9 repelling beads joined by 8 springs into a tree

Classical beads a to i move in three dimensions. Each of the springs ab, bc, cd, ci, de, dg, ef, gh has the energy r²/2, and each of the 36 pairs of beads adds 1/r, r being their distance. Springs can cross. Enclose the lowest energy E₀.

Bounds are rounded outwards (lower ones down, upper ones up), the best c down, and energies in other dimensions up. Gaps come from the printed bounds.

For any w > 0, 1/r ≥ m(w) − wr²/2 with m = (3/2)w^(1/3), and equality at w = 1/r³. Giving each pair a weight w leaves Σ m(w) plus a quadratic form in the positions, with the matrix Ω = L − L(w), where L is the springs' graph Laplacian and L(w) that of the weights. So Ω ⪰ 0 proves E₀ ≥ Σ m(w).

Equal weights. The degrees are 1, 2, 3, 3, 2, 1, 2, 1, 1, and det(λ − L) = λ(λ² − 3λ + 1)(λ⁶ − 13λ⁵ + 63λ⁴ − 142λ³ + 151λ² − 67λ + 9). Its lowest nonzero root, 0.2311, must cover the eigenvalue 9w of L(w), so w = 0.02567 (rounded down) and E₀ ≥ 15.92.

Paths. There are 8, 9, 10, 7, 2 pairs at graph distances D = 1, 2, 3, 4, 5. Try w = c/D³. By Cauchy–Schwarz a pair's r² is at most D times the sum of r² along a shortest path, so it loads each spring there by c/D², shared equally among such paths. The loads, divided by c, are
cd: 1 + 4/4 + 7/9 + 6/16 + 2/25 = 3.2328
de dg: 1 + 3/4 + 5/9 + 4/16 + 1/25 = 2.5956
bc: 1 + 3/4 + 4/9 + 4/16 + 2/25 = 2.5244
ci: 1 + 2/4 + 3/9 + 2/16 = 1.9583
ef gh: 1 + 1/4 + 2/9 + 3/16 + 1/25 = 1.6997
ab: 1 + 1/4 + 2/9 + 2/16 + 2/25 = 1.6772
Loads up to 1 keep Ω ⪰ 0, so c ≈ 0.3093. The unrounded c gives m ≈ 1.0145, 0.5072, 0.3382, 0.2536, 0.2029 and E₀ ≥ 18.24. Testing Ω directly allows c = 0.4243, for 20.26.

Free weights. E is convex in the Gram matrix of the beads, so its minimum in 8 dimensions is easy to find, and its unrounded distances give the best w, here rounded down.
pairs | D | r | w | m
ab | 1 | 1.169 | 0.626 | 1.2832
bc | 1 | 1.425 | 0.345 | 1.0520
cd | 1 | 1.624 | 0.233 | 0.9230
ci | 1 | 1.221 | 0.549 | 1.2282
de dg | 1 | 1.424 | 0.346 | 1.0531
ef gh | 1 | 1.174 | 0.617 | 1.2770
ac | 2 | 2.593 | 0.0573 | 0.5783
bd | 2 | 2.887 | 0.0415 | 0.5193
bi | 2 | 2.012 | 0.122 | 0.7440
ce cg | 2 | 2.721 | 0.0496 | 0.5511
df dh | 2 | 2.598 | 0.057 | 0.5773
di | 2 | 2.458 | 0.0673 | 0.6101
eg | 2 | 2.294 | 0.0827 | 0.6535
ad | 3 | 4.019 | 0.0154 | 0.3732
ai | 3 | 3.005 | 0.0368 | 0.4989
be bg | 3 | 3.876 | 0.0171 | 0.3864
cf ch | 3 | 3.801 | 0.0182 | 0.3946
eh fg | 3 | 3.304 | 0.0277 | 0.4539
ei gi | 3 | 3.431 | 0.0247 | 0.4368
ae ag | 4 | 4.948 | 0.00825 | 0.3031
bf bh | 4 | 4.870 | 0.00866 | 0.3080
fh | 4 | 4.157 | 0.0139 | 0.3607
fi hi | 4 | 4.430 | 0.0115 | 0.3386
af ah | 5 | 5.879 | 0.00492 | 0.2551
Ω has the diagonal 0.238, 0.814, 1.68, 1.837, 0.827, 0.241, 0.827, 0.241, 0.153, and exact elimination finds only the positive pivots 0.238, 0.227, 0.258, 0.388, 0.402, 0.003, 0.02, 0.0003. So E₀ ≥ 21.4944. Weights of 14 digits (<0.01 s) give 21.503989, and with the best of 150 descents in 3D,
21.503989 ≤ E₀ ≤ 21.503990.

Relative to the upper bound, the gap is 26% with equal weights, 15% with paths, 5.8% with the best c and under 0.0001% with free weights. The relaxed optimum spans 3 dimensions (numerically), with Σx² = 32.7, 11.3, 3.18 along its principal axes. The best energies found in 1D (29.8232) and in 2D (21.5351) obey the same bound.